⁹¹Nb in the f5/2–p3/2–p1/2–g9/2 shell model with pairing and quadrupole forces

⁹¹Nb is modelled as 13 protons outside an inert ⁷⁸Ni core, in the finite basis of the orbits 0f5/2, 1p3/2, 1p1/2 and 0g9/2 at ε = 0, 1.1, 2.5 and 4 MeV. They interact only through pairing of time-reversed states, with G = 0.25 MeV (so that a J = 0 pair in one orbit gains (j + ½)G), and the force −0.07 MeV·(r₁r₂/b²)² P₂(cos θ₁₂) between distinct nucleons, for oscillator orbitals of length b. Bound the ground-state energy E, the lowest of 36,998 levels.

Bounds are rounded outwards (lower ones down, upper ones up). Gaps come from the printed numbers.

Some diagonal elements of the interaction V, in MeV:
p3/2–p3/2, J = 0, 2: −0.78, 0.17
p3/2–p1/2, J = 1, 2: 0.28, 0.06
p3/2–g9/2, J = 3…6: −0.23, 0.10, 0.21, −0.13
p1/2–p1/2, J = 0: −0.25
p1/2–g9/2, J = 4, 5: 0, 0
g9/2–g9/2, J = 0, 2, 4, 6, 8: −1.76, −0.33, −0.01, 0.25, 0.09
Between J = 0 pairs in f5/2, p3/2, p1/2, g9/2, V ≈ [−1.07, −0.68, −0.77, −0.97; −0.68, −0.78, −0.75, −0.79; −0.77, −0.75, −0.25, −0.56; −0.97, −0.79, −0.56, −1.76].

Average over all determinants of (f5/2)⁶ (p3/2)⁴ (p1/2)² (g9/2)¹. Pair counts times means of the unrounded V are 15·0.015 for f5/2–f5/2, 24·0.014 for f5/2–p3/2, 12·0.098 for f5/2–p1/2, 6·0.011 for p3/2–p3/2, 8·0.142 for p3/2–p1/2 and 1·(−0.250) for p1/2–p1/2, with a mean of 0 for the other 12 pairs. With Σε = 13.4, this centroid gives E ≤ 16.09.

H is the sum over 78 pairs of V + (ε₁ + ε₂)/12, whose lowest eigenvalues are at least −3.037 (J = 0⁺), −0.340 (J = 2⁺), −0.159 (J = 0⁺), −0.119 (J = 1⁺) and −0.117 (J = 2⁺). So E ≥ 78·(−3.037) ≥ −236.89. By Sasaki's bound one pair state holds at most (13 − 1)/2 = 6 pairs, so filling the multiplets gives E ≥ 6·(−3.037) + 30·(−0.340) + 6·(−0.159) + 18·(−0.119) + 18·(−0.117) ≥ −33.63.

Minimizing ⟨H⟩ over two-body density matrices that obey necessary conditions gives a lower bound. Coupled to good angular momentum, the matrix has 65 entries. D, Q and G require ⟨O†O⟩ ≥ 0 for O = aa, a†a† and a†a, and T1 and T2 require ⟨O†O + OO†⟩ ≥ 0 for a†a†a† and a†a†a, in blocks labelled by the rank and parity of O. Where a row's optimum clearly violates a block not yet imposed, one is named.
conditions | blocks, largest size | E ≥ | gap | violated eigenvalue | time
D | 13, 6 | −236.82 | 13211% | G(1⁺): −8.7 | 30 ms
DQ | 26, 6 | −93.24 | 5654% | G(1⁺): −3.5 | 60 ms
DG | 29, 9 | 11.00 | 168% | Q(0⁺): −0.31 | 70 ms
DQG | 42, 9 | 11.73 | 129% | T2(3/2⁻): −0.15 | 90 ms
+T1 | 63, 16 | 12.07 | 112% | T2(1/2⁻): −0.075 | 0.2 s
+T2 | 88, 50 | 12.68 | 79% | – | 1 s
From above, Hartree–Fock (0.1 s) gives 16.03 and diagonalization in the better parity sector (18,521 states, 2 s) gives 14.19. So 12.68 ≤ E ≤ 14.19 MeV, with the lower bound from the +T2 row, whose own certificate isn't printed. Gaps to that upper bound are shares of 1.90 MeV, the trial state's gain below the centroid.

In the trial state, the DQG certificate's squares make up its gap of 2.46 MeV (G 67%, D 25%, Q 8%). Of its 16 G blocks, these matter most. Listed, from unrounded values, are the lowest eigenvalue at the DQ optimum, the MeV lost if the block is dropped, its squares' value in the trial state, and the main transitions in its leading square (where that is well determined).
block | eigenvalue | loss | value | transitions
(1⁺) | −3.51 | 1.1 | 0.51 | 47% g9/2→g9/2, 35% f5/2→f5/2, 16% p3/2→p3/2
(3⁺) | −3.47 | 0.39 | 0.06 | 98% g9/2→g9/2
(3⁻) | −2.89 | 0.25 | 0.07 | 66% g9/2→p3/2, 31% g9/2→f5/2
(4⁻) | −3.49 | 0.21 | 0.48 | 46% g9/2→p3/2, 33% g9/2→p1/2, 12% p1/2→g9/2
(5⁻) | −3.49 | 0.12 | 0.22 | 55% g9/2→f5/2, 27% g9/2→p1/2, 10% g9/2→p3/2
(2⁺) | −2.90 | 0.12 | 0.22 | 53% p3/2→f5/2, 26% p1/2→f5/2, 17% f5/2→p3/2
(2⁻) | −2.58 | 0.084 | 0.01 | 98% g9/2→f5/2
(0⁺) | 2.68 | 0.0052 | 0.05 | –

The orbits' occupations (uncertified), and the number of pairs in the fullest J = 0 state, with I the total spin:
optimum | f5/2 | p3/2 | p1/2 | g9/2 | pairs | ⟨I²⟩
DQ | 4.34 | 2.62 | 1.00 | 5.04 | 36.14 | −1002.6
DQG | 5.51 | 3.30 | 0.58 | 3.61 | 2.17 | 0.1
+T1 | 5.65 | 3.47 | 0.64 | 3.24 | 2.14 | 0.01
+T2 | 5.75 | 3.60 | 0.74 | 2.91 | 1.95 | 0.2
Hartree–Fock | 5.98 | 3.96 | 1.06 | 2.00 | 0.99 | 10.0
diagonalization | 5.87 | 3.81 | 1.03 | 2.30 | 1.53 | 0.8
The +T2 optimum is still no state, as an odd number of nucleons has ⟨I²⟩ ≥ 3/4.

Neighbouring nuclei, with the same H, have these two lower bounds and upper bound:
nucleus | DQG | +T2 | E ≤
⁸⁹Y | 6.03 | 6.52 | 8.13
⁹⁰Zr | 8.71 | 9.43 | 9.58
⁹¹Nb | 11.73 | 12.68 | 14.19
⁹²Mo | 15.21 | 16.25 | 16.37
⁹³Tc | 19.22 | 20.08 | 21.43
Removing a proton from ⁹¹Nb changes E by −4.76 to −3.10 MeV. E(⁹⁰Zr) + E(⁹²Mo) − 2E(⁹¹Nb) is between −2.70 and 0.59, which leaves its sign open.